Four estimates tested against bounds for two electrons on a sawtooth ring of four triangles

The bonds ⟨ij⟩ are 1–2, 1–3, 1–7, 1–8, 2–3, 3–4, 3–5, 4–5, 5–6, 5–7, 6–7, 7–8. An up and a down electron hop with amplitude −t, and have energy U on the same site and V on bonded sites. On which side of the lowest eigenvalue E₀ do the usual estimates from three moments of a state φ fall?
  (a) t = 3; U = −8; V = 3; φ is built from a configuration of lowest energy
  (b) t = 1; U = 4; V = 0; φ is built from a configuration of lowest energy

Bounds are rounded outwards (lower ones down, upper ones up), while estimates and Ritz values are rounded to the nearest. Percentages come from the rounded numbers as printed.

(a) Let ψ depend on the particles' sites, in the order named. No off-diagonal element is positive, so by Perron–Frobenius some ground state is nonnegative and has every symmetry. Up to the site permutations (1 3 5 7)(2 4 6 8) and (1 3)(4 8)(5 7), and exchanging the electrons, the amplitudes (with their weights) are ψ₁ on [1,1] (4), ψ₂ on [1,2] (16), ψ₃ on [1,3] (8), ψ₄ on [1,4] (16), ψ₅ on [1,5] (4), ψ₆ on [2,2] (4), ψ₇ on [2,4] (8), ψ₈ on [2,6] (4). The weight w counts the configurations that share an amplitude. H is symmetric for the squared norm Σ wψ², and ⟨H⟩ = Σ wψ(Hψ)/Σ wψ². On the amplitudes, H acts as
  (Hψ)₁ = −8ψ₁ − 12ψ₂ − 12ψ₃
  (Hψ)₂ = −3ψ₁ − 3ψ₃ − 3ψ₄ − 3ψ₆ − 3ψ₇
  (Hψ)₃ = −6ψ₁ − 6ψ₂ + 3ψ₃ − 6ψ₄ − 6ψ₅
  (Hψ)₄ = −3ψ₂ − 3ψ₃ − 3ψ₄ − 3ψ₅ − 3ψ₇ − 3ψ₈
  (Hψ)₅ = −12ψ₃ − 12ψ₄
  (Hψ)₆ = −12ψ₂ − 8ψ₆
  (Hψ)₇ = −6ψ₂ − 6ψ₄
  (Hψ)₈ = −12ψ₄

φ = (1, 0, 0, 0, 0, 0, 0, 0) has Hφ = (−8, −3, −6, 0, 0, 0, 0, 0) and H²φ = (172, 42, 48, 27, 72, 36, 18, 0). Its means of H, H² and H³ are −32/4, 688/4, −9824/4, so its energy is η = −8, with variance σ² = 108 and third central moment κ = 648. In the span of φ and Hφ, the Ritz values are η + y ± √(y² + σ²) with y = κ/(2σ²), here −5 ± √(9 + 108) ≈ −15.817, 5.817, and φ's squared overlap with the lower state is p = [1 + y/√(y² + σ²)]/2 ≈ 0.639.

For any positive ψ, the lowest level is a weighted average of the entry-by-entry ratios Hψ/ψ, as the overlap of ψ with that nonnegative ground state shows. So the least ratio is a lower bound (Barta), while ⟨H⟩ is an upper bound. ψ = (41, 16, 25, 15, 24, 16, 10, 9) gives Hψ = (−820, −321, −501, −297, −480, −320, −186, −180), with ratios of about −20, −20.06, −20.04, −19.8, −20, −20, −18.6, −20. The least gives E₀ ≥ −321/16 = −20.0625, and ⟨H⟩ = (−134480 − 82176 − 100200 − 71280 − 46080 − 20480 − 14880 − 6480)/(6724 + 4096 + 5000 + 3600 + 2304 + 1024 + 800 + 324) ≤ −19.9420.

Hence −20.0625 ≤ E₀ ≤ −19.9420, a gap of 1.0% of the trial energy's depth below the best unsymmetrized configuration (at −8). Numerically (uncertified) E₀ ≈ −19.9460, so the lower bound has 97% of the slack.

Set against that enclosure, the estimates from φ (with the Ritz values and p unrounded) are
  Weinstein, η − σ: −18.392, above E₀
  Temple, η − σ²/(β − η) with the upper Ritz value for β: −15.817, above E₀
  Davidson, which multiplies the lower Ritz value's gain on η by 2 − p: −18.641, above E₀
  connected moments, η − σ⁴/κ: −26.000, below E₀
Temple's formula has returned the lower Ritz value, an upper bound: it needs a β that is at most the second level. Weinstein's interval η ± σ always holds some level, but here not the lowest.

(b) Now
  (Hψ)₁ = 4ψ₁ − 4ψ₂ − 4ψ₃
  (Hψ)₂ = −ψ₁ − ψ₂ − ψ₃ − ψ₄ − ψ₆ − ψ₇
  (Hψ)₃ = −2ψ₁ − 2ψ₂ − 2ψ₄ − 2ψ₅
  (Hψ)₄ = −ψ₂ − ψ₃ − ψ₄ − ψ₅ − ψ₇ − ψ₈
  (Hψ)₅ = −4ψ₃ − 4ψ₄
  (Hψ)₆ = −4ψ₂ + 4ψ₆
  (Hψ)₇ = −2ψ₂ − 2ψ₄
  (Hψ)₈ = −4ψ₄

φ = (0, 1, 0, 0, 0, 0, 0, 0) has Hφ = (−4, −1, −2, −1, 0, −4, −2, 0) and H²φ = (−4, 14, 12, 6, 12, −12, 4, 4). Its means of H, H² and H³ are −16/16, 224/16, −320/16, so η = −1, with σ² = 13 and κ = 20. The Ritz values are −3/13 ± √(100/169 + 13) ≈ −3.917, 3.456, and p ≈ 0.604.

ψ = (31, 29, 49, 35, 55, 12, 21, 23) gives Hψ = (−188, −177, −300, −212, −336, −68, −128, −140), with ratios of about −6.06, −6.10, −6.12, −6.06, −6.11, −5.67, −6.10, −6.09. The least gives E₀ ≥ −300/49 ≥ −6.1225, and ⟨H⟩ = (−23312 − 82128 − 117600 − 118720 − 73920 − 3264 − 21504 − 12880)/(3844 + 13456 + 19208 + 19600 + 12100 + 576 + 3528 + 2116) ≤ −6.0908.

Hence −6.1225 ≤ E₀ ≤ −6.0908, a gap of 0.52% of the trial energy's depth below the best unsymmetrized configuration (at 0). Numerically E₀ ≈ −6.0911, so the lower bound has over 99% of the slack.

Set against that enclosure, the estimates from φ (with the Ritz values and p unrounded) are
  Weinstein: −4.606, above E₀
  Temple: −3.917, above E₀
  Davidson: −5.072, above E₀
  connected moments: −9.450, below E₀